Smearing bounds for an electron gas in three bands

Point charges Z fill space on a rigid background of charge density −3/(4πr_s³), with Coulomb forces, in Hartree units. We bound the ground-state energy per particle, ε, at r_s = 0.5, 3, 10 and 60.

Species | Fixed share | Z | Principal masses | Statistics
A | 0.1 | 1 | 1, 1, 20 | Fermi, eight flavours
B | 0.5 | 1 | 2, 2, 10 | Fermi, four flavours
C | 0.4 | 1 | 3, 3, 6 | Fermi, six flavours

Bounds are rounded outwards (lower ones down, upper ones up) unless marked ≈, and each species' trial energy is rounded up. Gaps come from the printed numbers.

Following Lieb and Narnhofer, smear each charge over a radius R, with a share Q(y) of it within yR. By Newton's theorem that lowers the repulsion, and with the self-energies Z²α/R added the electrostatic energy is positive. Here α = (1 + ∫₀¹Q²/y² dy)/2. The background costs ZβR²/(2r_s³) more, with β = ∫₀¹y² dQ. The best R = r_s∛(Zα/β) bounds the potential energy by −cZ^(5/3)/r_s, where c = (3/2)∛(α²β).

(a) The density ∝ y(1 + 2y)(1 − y²) has Q = (105/83)y⁴ + (168/83)y⁵ − (70/83)y⁶ − (120/83)y⁷, so Q²/y² = (11025/6889)y⁶ + (35280/6889)y⁷ + (13524/6889)y⁸ − (48720/6889)y⁹ − (35420/6889)y¹⁰ + (16800/6889)y¹¹ + (14400/6889)y¹². Then 2α = 1 + 1575/6889 + 4410/6889 + 4508/20667 − 4872/6889 − 3220/6889 + 1400/6889 + 14400/89557 = 342902/268671, and β = 70/83 + 120/83 − 105/166 − 280/249 = 265/498. So ∛(α/β) = 1.062 and c ≤ 0.9010.

(b) The density ∝ y²(1 + 4y²)(1 − y) has Q = (21/11)y⁵ − (35/22)y⁶ + (60/11)y⁷ − (105/22)y⁸, so Q²/y² = (441/121)y⁸ − (735/121)y⁹ + (11305/484)y¹⁰ − (4305/121)y¹¹ + (10875/242)y¹² − (6300/121)y¹³ + (11025/484)y¹⁴. Then 2α = 1 + 49/121 − 147/242 + 11305/5324 − 1435/484 + 10875/3146 − 450/121 + 735/484 = 83913/69212, and β = 15/11 − 105/88 + 140/33 − 42/11 = 157/264. So ∛(α/β) = 1.006 and c ≤ 0.9036.

(c) The density ∝ (1 + 3y³)(1 − y⁴)/y² has Q = (40/47)y + (30/47)y⁴ − (8/47)y⁵ − (15/47)y⁸, so Q²/y² = 1600/2209 + (2400/2209)y³ − (640/2209)y⁴ + (900/2209)y⁶ − (1680/2209)y⁷ + (64/2209)y⁸ − (900/2209)y¹⁰ + (240/2209)y¹¹ + (225/2209)y¹⁴. Then 2α = 1 + 1600/2209 + 600/2209 − 128/2209 + 900/15463 − 210/2209 + 64/19881 − 900/24299 + 20/2209 + 15/2209 = 2882786/1530837, and β = 40/141 + 20/47 − 40/329 − 12/47 = 328/987. So ∛(α/β) = 1.415 and c ≤ 0.9982.

The uniform ball has α = β = 3/5 and c = 9/10, the best of these. Ideal Fermi seas, with the masses' geometric mean, bound the kinetic energy by (0.1 × 0.034804 + 0.5 × 0.12822 + 0.4 × 0.076296)/r_s² ≈ 0.098109/r_s². From above, fermions take the best of a Fermi sea, a polarized one and a polarized determinant of Gaussians on a bcc lattice. The species are either mixed but independent, or apart in neutral domains, and the table has each one's energy per particle.

r_s | 0.5 | 3 | 10 | 60
ε ≥, (a) | −1.410 | −0.2895 | −0.08912 | −0.01499
ε ≥, (b) | −1.415 | −0.2903 | −0.08938 | −0.01504
ε ≥, (c) | −1.604 | −0.3219 | −0.09884 | −0.01661
ε ≥, uniform balls | −1.408 | −0.2891 | −0.08902 | −0.01498
A mixed | −0.085 (sea) | −0.0637 (crystal) | −0.02920 (crystal) | −0.00608 (crystal)
B mixed | −0.033 (sea) | −0.1144 (crystal) | −0.05079 (crystal) | −0.01046 (crystal)
C mixed | −0.158 (sea) | −0.1243 (crystal) | −0.05017 (crystal) | −0.00992 (crystal)
ε ≤, mixed | −0.088 | −0.1132 | −0.04838 | −0.00980
A apart | 0.163 (sea) | −0.0893 (polarized) | −0.05059 (crystal) | −0.01226 (crystal)
B apart | 0.126 (sea) | −0.1251 (polarized) | −0.06084 (crystal) | −0.01297 (crystal)
C apart | −0.066 (sea) | −0.1477 (crystal) | −0.06455 (crystal) | −0.01322 (crystal)
ε ≤, apart | 0.053 | −0.1305 | −0.06129 | −0.01299
best gap/(0.9/r_s) | 73% | 53% | 31% | 13%